A contact force in a linear-plus-cubic potential

A particle on the line has H = −d²/dx² − 6δ(x) + V with V = |x|³ + |x|/4 (ħ²/2m = 1). Enclose its lowest energy E₀.

Bounds are rounded outwards (lower ones down, upper ones up). Gaps and percentages come from the rounded numbers as printed.

The ground state is even, so work on x > 0. The energy is ∫(ψ′² + Vψ²) − 3ψ(0)². Completing the square with any W gives ∫((ψ′ + Wψ)² + Uψ²), with U = V + W′ − W², plus a boundary term. The boundary term is (W(0) − 3)ψ(0)², so W(0) = 3 gives E₀ ≥ inf U.

For W = 3, U = x³ + x/4 − 9, and
  U + 9 = x³ + x/4 ≥ 0
so E₀ ≥ −9.

With W = 3 + ax, inf U is largest near a = 0.0553. For W = 3 + x/20, U = x³ + x/4 + 1/20 − (x²/400 + 3x/10 + 9), and
  U + 1791/200 = x³ − x²/400 − x/20 + 1/200 = x(x − 1/6)² + (49/162)(x − 9/70)² + 919x²/32400 ≥ 0
so E₀ ≥ −1791/200 = −8.955.

Upper bound. In this form of the energy a trial state needs no condition at 0. Take ψ = (1 + x/3)φ with φ = e^(−10x/3), so that ψ′/φ = −10x/9 − 3. Averaging over the normalized φ², ⟨xⁿ⁺¹⟩/⟨xⁿ⟩ = 3(n + 1)/20, so ⟨x⟩ = 3/20, ⟨x²⟩ = 9/200, ⟨x³⟩ = 81/4000, ⟨x⁴⟩ = 243/20000 and ⟨x⁵⟩ = 729/80000. Then
  norm = ⟨x²/9 + 2x/3 + 1⟩ = 1/200 + 1/10 + 1 = 221/200
  kinetic = ⟨100x²/81 + 20x/3 + 9⟩ = 1/18 + 1 + 9 = 181/18
  potential = ⟨x⁵/9 + 2x⁴/3 + 37x³/36 + x²/6 + x/4⟩ = 81/80000 + 81/10000 + 333/16000 + 3/400 + 3/80 = 2997/40000
Also ψ(0)²/∫φ² = 20/3, so E₀ ≤ (181/18 + 2997/40000 − 20)/(221/200) < −8.93169.

So −8.95500 ≤ E₀ ≤ −8.93169, a gap of 34% of the height above the sum of min V and the bare contact level (0.0678). Numerically (uncertified) E₀ ≈ −8.932207. On the same scale the lower bounds −9.00000 and −8.95500 miss it by 100% and 34%, and the upper by 0.76%.